Closed-form bounds for a C₁₆H₁₄ hydrocarbon with two hexagons in the Hubbard model

The molecule is C₁₆H₁₄, with the SMILES C=C(C=Cc1ccccc1)c1ccccc1. Its 16 carbons, numbered in that order, have one π orbital each, and the 17 bonds are 1–2–…–10, 11–12–13–14–15–16, 2–11, 5–10 and 11–16. The Hamiltonian is H = −t Σ hᵢⱼ + U Σ nᵢ↑nᵢ↓, where hᵢⱼ = Σσ (c†ᵢσ cⱼσ + h.c.) hops along a bond. Here t = 1 and U = 2.4, so energies are in units of t.

We bracket E₀, the lowest energy of this finite lattice model with 16 π electrons, from the bond graph and its spectrum. Working figures are rounded, while bounds come from interval arithmetic.

Bounds are rounded outwards (lower ones down, upper ones up), and working figures to the nearest. Gaps and percentages come from the printed bounds, and a percentage after “at least” is rounded down.

The graph is bipartite, with the eight atoms 1, 3, 5, 7, 9, 11, 13 and 15 on one sublattice and eight on the other, so by Lieb's theorem the ground state has spin 0. Its adjacency matrix A has no zero eigenvalues, and the eigenvalues are ±x, where y = x² solves y⁸ − 17y⁷ + 115y⁶ − 400y⁵ + 777y⁴ − 859y³ + 523y² − 156y + 16 = 0. So x = 2.2475, 2.1123, 1.6840, 1.3120, 1 (twice), 0.8550 and 0.4460. Dropping the repulsion gives E₀ ≥ −2Σx ≥ −21.314.

At half filling the repulsion equals 1.2Σ(nᵢ − 1)². Give each atom all of its repulsion and half of each hop. Its d neighbours act as one orbital with hopping √d/2, so that star's lowest energy is 0.6 − √(0.36 + d). With one of degree 1, 12 of degree 2 and three of degree 3, E₀ ≥ −0.5662 − 12×0.9363 − 3×1.2331 = −15.5011.

Langer and Mattis's bound splits H − 9.6 by spin, into two copies of Tσ + 0.6Σsᵢ(nᵢσ − ½), where Tσ is one spin's hopping and sᵢ = 2nᵢ,−σ − 1 = ±1 is conserved. With s the diagonal matrix of those signs, each is at least −½tr√(A² + 0.36 − 0.6(As + sA)). Changing sign on one sublattice reverses only the last term, so by concavity it can be dropped:
E₀ ≥ 9.6 − tr√(A² + 0.36) ≈ 9.6 − 2(2.3262 + 2.1959 + 1.7877 + 1.4427 + 2×1.1662 + 1.0445 + 0.7476) = −14.1540, and the certified bound is E₀ ≥ −14.154.

Counting closed walks avoids the eigenvalues. From tr A² = 34, Jensen's inequality gives E₀ ≥ 9.6 − 16√(17/8 + 0.36) ≥ −15.623. The graph has 17 bonds, 21 two-bond paths, 25 three-bond paths, three three-armed stars and two 6-cycles, so tr A⁴ = 2×17 + 4×21 = 118 and tr A⁶ = 2×17 + 12×21 + 6×25 + 12×3 + 12×2 = 496. The Gauss rule with these moments of y = x² has nodes at the roots of 61y² − 327y + 245, 0.9005 and 4.4601, with weights 10.4961 and 5.5039. It can only overestimate √(y + 0.36), whose fourth derivative is negative, so E₀ ≥ −14.268, which recovers 92% of the 1.469 that Jensen lost.

For upper bounds, let the two spins fill the negative levels of −A with opposite staggered potentials ±Δ. At Δ = 0.4, with ω = √(x² + Δ²), each eigenvalue ±x contributes −x²/ω to the hopping energy and Δ/ω to the total staggered moment.

x | eigenvalues | ω | x²/ω | Δ/ω
2.2475 | 2 | 2.283 | 2.213 | 0.175
2.1123 | 2 | 2.150 | 2.075 | 0.186
1.6840 | 2 | 1.731 | 1.638 | 0.231
1.3120 | 2 | 1.372 | 1.255 | 0.292
1.0000 | 4 | 1.077 | 0.929 | 0.371
0.8550 | 2 | 0.944 | 0.774 | 0.424
0.4460 | 2 | 0.599 | 0.332 | 0.668

The hopping energy is −20.290, and the moment per atom is m = 0.3398. Each atom's double occupancy is (1 − mᵢ²)/4, and uneven moments only lower the total, so this spin-density wave's repulsion is at most 9.6(1 − m²) ≈ 8.492, and E₀ ≤ −11.798. A self-consistent unrestricted determinant reaches −11.860, with |n↑ − n↓| = 0.69 (1), 0.50 (4), 0.46 (3), 0.38 (2), 0.34 (6, 10), 0.32 (8), 0.31 (12, 16), 0.30 (7, 9), 0.29 (14), 0.27 (13, 15), 0.26 (5) and 0.25 (11) on the atoms in brackets.

The free determinant Φ can also be mixed with Σ(nᵢ↑ − ½)(nᵢ↓ − ½)Φ. Φ's bond orders pᵢⱼ = (sign A)ᵢⱼ are 0.814 (1–2), 0.441 (2–3), 0.368 (2–11), 0.814 (3–4), 0.433 (4–5), 0.600 (5–6), 0.681 (6–7), 0.656 (7–8), 0.619 (11–12), 0.677 (12–13) and 0.660 (13–14) up to symmetry. Before rounding, they have Σp⁴ = 3.214 over all pairs and Σp³ = 4.594 over bonds. By Wick's theorem the new state has norm² v = (16 + 2×3.214)/16 = 1.402, and lies (21.314 + 2×4.594)/(4v) = 5.439 above Φ. This two-state mixture has about −11.714 + 2.7195 − √(2.7195² + 5.76v), and gives E₀ ≤ −12.927.

With the two-state mixture, −14.154 ≤ E₀ ≤ −12.927, a gap of 9.5% of that state's binding energy from separate atoms. A matrix-product state of bond dimension 200 reaches −13.355, so at least 34% of that gap is on the upper side. Redoing the closed-form constructions at other U, with Δ retuned (to 0, the free determinant, for U ≤ 2), gives:

U | E₀ ≥ | ≤ spin-density wave | ≤ two-state mixture | gap to the best of these
0.5 | −19.433 | −19.313 | −19.377 | 0.29%
1 | −17.781 | −17.313 | −17.560 | 1.3%
2 | −15.061 | −13.313 | −14.199 | 6.1%
4 | −11.289 | −7.876 | −8.054 | 40%
8 | −7.241 | −4.163 | 3.552 | 74%
16 | −4.046 | −2.113 | 26.269 | 91%